A strict-correlation bound on the ground state of three electrons hopping on 9 sites of a body-centred cubic lattice

A finite lattice model has three spin-polarized electrons, at most one per site. With coordinates in units of 1/√3, the sites are A (2,0,0), B (4,0,0), C (2,2,0), D (1,1,1), E (3,1,1), F (2,2,2), G (1,3,3), H (3,3,3), J (0,4,4). The softened Coulomb pair energy 500/√(r² + 4) is rounded to w = 224, 217, 194, 181, 177, 156, 144, 139, 125, 112 at squared distances r² = 1, 4/3, 8/3, 11/3, 4, 19/3, 8, 9, 12, 16. An attraction −w to each of B, E and F (−320 on the site itself) gives the rounded site energies v = A −635, B −721, C −635, D −622, E −768, F −721, G −540, H −574, J −428. With n_i counting the particles on site i, the Hamiltonian is Ĥ = T + Σ v_i n_i + W, where W is the total repulsion and T hops with amplitude −t = −10 along the bonds AD, AE, BE, CD, CE, DF, EF, FG, FH, GJ. E₀ is its lowest eigenvalue.

Bounds are rounded outwards (lower ones down, upper ones up). Gaps come from the printed numbers.

The pair energies are
    B   C   D   E   F   G   H   J
A 217 217 224 224 194 156 156 125
B     194 181 224 177 139 156 112
C         224 224 217 181 181 144
D             217 224 194 177 156
E                 224 177 194 139
F                     224 224 177
G                         217 224
H                             181

Upper bounds. Without hopping, the best configuration (list of occupied sites) is BEF, with repulsion 224 + 177 + 224 = 625 and site energy −2210, so E₀ ≤ −1585. A trial vector from diagonalizing 84 states gives E₀ ≤ −1590.1152, with ⟨n⟩ = A 0.01, B 1.00, C 0.01, D 0.01, E 0.98, F 0.97, G 0.01, H 0.01, J 5×10⁻⁵. Gaps are relative to the 5.1152 that hopping gains.

Lower bounds. For any potential u, Ĥ = (T + Σ (v_i + u_i) n_i) + (W − Σ u_i n_i). The first part describes free fermions, and is at least the sum of its lowest filled levels, which are rounded down here. The second is classical, and is at least its minimum over the 84 configurations.
1. Take u = 0. The filled levels sum to −773.3761 − 722.3752 − 717.9608 = −2213.7121. The classical minimum is 449, at BDJ (tied with BHJ). So E₀ ≥ −1764.7121 (gap 3413%).
2. Take u = −v, which leaves bare hopping. The filled levels sum to −27.1383 − 13.6234 − 6.8087 = −47.5704. The classical minimum is 625 − 2210 = −1585, at BEF. So E₀ ≥ −1632.5704 (gap 830%).
3. Take the mean field of the trial occupations, Σ_{j≠i} w_ij ⟨n_j⟩, rounded and shifted: u = (232, 0, 232, 219, 52, 7, 137, 171, 28). The filled levels sum to −731.8057 − 717.9242 − 702.8715 = −2152.6014. The classical minimum is 554 − 635 = −81, at ACH. So E₀ ≥ −2233.6014 (gap 12580%).
4. Maximize over u, which is Kohn–Sham theory with the strictly correlated functional, and round: u = (162, 156, 164, 147, 201, 150, 65, 93, 0). The filled levels sum to −584.1031 − 569.4954 − 554.6217 = −1708.2202. The classical minimum is 529 − 411 = 118, at ABH (tied with AEH, BCF, BCH, BDE, BDH, BEF, BEG and BEJ). So E₀ ≥ −1590.2202 (gap 2.1%).

Before u is rounded, mixtures of the free ground states and of the classical minima share one density, A 0.01, B 1.00, C 0.01, D 0.01, E 0.98, F 0.97, G 0.01, H 0.01, J 0.0001 (uncertified). The determinant of the filled levels is itself a trial state, with energy at most −1590.1. The gap of 0.1050 has two sources: the trial vector lies 0.0096 above step 4's sum of levels and 0.0954 above its classical minimum. Six of the vector's likeliest configurations are
configuration | repulsion W | Σu | W − Σu above its minimum | probability
BEF | 224 + 177 + 224 = 625 | 507 | 0 | 0.949
ABF | 217 + 194 + 177 = 588 | 468 | 2 | 0.010
BCF | 194 + 177 + 217 = 588 | 470 | 0 | 0.010
BEG | 224 + 139 + 177 = 540 | 422 | 0 | 0.0099
BEH | 224 + 156 + 194 = 574 | 450 | 6 | 0.0098
BDE | 181 + 224 + 217 = 622 | 504 | 0 | 0.0094

Changing the hopping, with u optimized anew and each gap relative to that hopping's gain:
t | E₀ ≥, with u = 0 | E₀ ≥, best u | E₀ ≤ | gap
5 | −1762.0 | −1586.3198 | −1586.2959 | 1.8%
10 | −1764.8 | −1590.2202 | −1590.1152 | 2.1%
15 | −1769.3 | −1596.549 | −1596.280 | 2.4%
50 | −1845.2 | −1695.25 | −1689.75 | 5.3%
100 | −2043.5 | −1909.24 | −1898.54 | 3.4%
300 | −2954.8 | −2839.05 | −2826.33 | 1.0%